An off-centre donor in a parabolic well

The confinement has ω_z = 0.25. In effective atomic units and without spin, H = ½p² + 0.03125(z − 0.5)² − 1/r. Enclose E, the lowest level with L_z = m = 2, in the 3D continuum.

Bounds, including intermediate ones, are rounded outwards (lower ones down, upper ones up), and each ε up to which W ≥ 0 is proved is rounded down. Gaps and percentages come from the printed numbers.

Expanded, H = H₀ − 1/r with H₀ = ½p² + 0.03125z² − 0.03125z + 0.0078125. Its spectrum in the sector starts at E₀ = 0.5·0.25 = 0.125.

Dropping the harmonic terms leaves the Coulomb level n = 3, so E ≥ −1/18. Giving 0.345p² to the attraction puts its level n = 3 at −(1/18)/0.69. Then H₀ − 0.345p² starts at 0.125·√0.31 ≥ 0.06959. Together, E ≥ −0.01093. From above, the trial function r² e^(−λr) with nℓ = 3d has ⟨H⟩ = 0.5λ² − (1/3)λ + 0.0078125 + 0.0625/λ², and λ = 0.7 gives E ≤ 0.14704.

To prove E ≥ ε, show that H − ε has no negative eigenvalue. For a share t of the kinetic energy, write H − ε = [t(p² + λ²)/2 − 1/r] + W. The bracket is diagonal in the Sturmians, which are Coulomb functions with the common exponent λ and ⟨1/r⟩ = 1. Its entries are tλn − 1, with n = radial nodes + ℓ + 1, so only the first few are negative. If W ≥ 0, then W ≥ WP(PWP)⁻¹PW for any projector P (Aronszajn), and with P on a few Sturmians that leaves a finite matrix. For one function φ, with w = ⟨s, Wφ⟩ on each Sturmian s, the determinant changes sign, so that one negative eigenvalue is lifted, if ⟨φ, Wφ⟩ + Σw²/(tλn − 1) < 0. Sturmians left out of a table have w = 0.

Take t = 0.7, λ = 0.45 and ε = −0.003. Then H₀ − 0.35p² starts at 0.125·√0.3 ≥ 0.068465. That is at least ε + tλ²/2 = 0.067875, so W ≥ 0. For the single Sturmian φ with nℓ = 3d,
  Wφ = [0.405/r − 0.0904375 + 0.03125z² − 0.03125z]φ.
The table has each operator's element between s and φ at λ = 1. By scaling, w is their sum with the weights −0.0904375/0.45 ≈ −0.20097, 0.03125/0.45³ ≈ 0.34294 and −0.03125/0.45² ≈ −0.15432, plus 0.405 for s = φ.
s (nℓ) | overlap | z² | z | w | tλn − 1 | w²/(tλn − 1)
3d | 3 | 6 | 0 | 1.860 | −0.055 | −62.90
4d | −√6/2 | −3√6 | 0 | −2.274 | 0.26 | 19.89
4f | 0 | 0 | 2√6 | −0.7560 | 0.26 | 2.198
5d | 0 | 6√21/7 | 0 | 1.347 | 0.575 | 3.155
5f | 0 | 0 | −√3 | 0.2673 | 0.575 | 0.1243
5g | 0 | 30√7/7 | 0 | 3.889 | 0.575 | 26.30
6d | 0 | −3√14/14 | 0 | −0.2750 | 0.89 | 0.08497
6g | 0 | −3√70/7 | 0 | −1.230 | 0.89 | 1.700
The last column and ⟨φ, Wφ⟩ = 1.860 add up to −7.6 < 0. That lifts the bracket's only negative entry, so E ≥ −0.003.

Now P takes all Sturmians with n ≤ N. The upper bound is Rayleigh–Ritz's in the same shells, with its own λ, and both are checked in interval arithmetic.
N | functions | λ | t | lower | upper | gap/binding | seconds, given λ
3 | 1 | 0.8 | 0.34 | −0.008 | 0.148 | 2.1 | 0.03
4 | 3 | 0.6 | 0.45 | 0.006 | 0.129 | 1.7 | 0.02
5 | 6 | 0.55 | 0.48 | 0.017 | 0.083 | 0.89 | 0.02
7 | 15 | 0.55 | 0.43 | 0.027 | 0.064 | 0.50 | 0.02
9 | 28 | 1 | 0.16 | 0.034 | 0.0562 | 0.30 | 0.02
12 | 55 | 0.8 | 0.21 | 0.0437 | 0.0526 | 0.12 | 0.03
16 | 105 | 1 | 0.135 | 0.0486 | 0.05092 | 0.031 | 0.09
22 | 210 | 1.2 | 0.095 | 0.05030 | 0.050568 | 0.0036 | 0.1
30 | 406 | 1.5 | 0.062 | 0.050522 | 0.0505371 | 2.0e-4 | 0.5
38 | 666 | 1.5 | 0.062 | 0.05053507 | 0.05053583 | 1.0e-5 | 2
λ and t are only roughly tuned in each row, so a row can do worse than an earlier bound. The binding energy obeys 0.07446417 ≤ E₀ − E ≤ 0.07446493, and relative gaps use its lower end. The earlier lower bounds fall short of the best upper one by 142% (free atom), 83% (shared kinetic energy) and 72% (one-function projection).

Keeping only the lowest angular momenta, at N = 22 and the same λ, with t searched afresh:
max ℓ | its weight in ψ at N = 38 (uncertified) | lower | upper
2 | 0.7290 | −0.041 | 0.136
3 | 0.0136 | −0.017 | 0.125
4 | 0.1692 | 0.001 | 0.081
5 | 0.0080 | 0.011 | 0.076
6 | 0.0503 | 0.022 | 0.063

At N = 22 and λ = 1.2, a small t leaves more Sturmians with tλn < 1, and a large t makes W ≥ 0 fail sooner:
t | 1/(tλ) | W ≥ 0 is proved up to ε = | lower
0.01 | 83.3 | 0.11717 | none found
0.02 | 41.7 | 0.10934 | none found
0.05 | 16.7 | 0.08583 | 0.0460
0.095 | 8.77 | 0.05051 | 0.05030
0.19 | 4.39 | −0.02430 | −0.0244

The best Ritz function's moments (uncertified), with the first trial's in brackets, are ⟨1/r⟩ ≈ 0.141 (0.233), ⟨x² + y²⟩ ≈ 76.5 (24.5), ⟨z²⟩ ≈ 2.17 (4.08) and ⟨z⟩ ≈ 0.473 (0).

Other levels, bounded the same way:
sector | level | lower | upper | level − E ≥ | ≤
m = 0 | 1 | −0.466345 | −0.466343 | −0.516881 | −0.516878
m = 1 | 1 | −0.043945 | −0.043933 | −0.094481 | −0.094468

Varying the offset, which leaves E₀ the same:
offset | binding at least | at most
0.05 | 0.074883 | 0.074898
0.3 | 0.074733 | 0.074749
0.5 | 0.074464 | 0.074465
0.65 | 0.074175 | 0.074190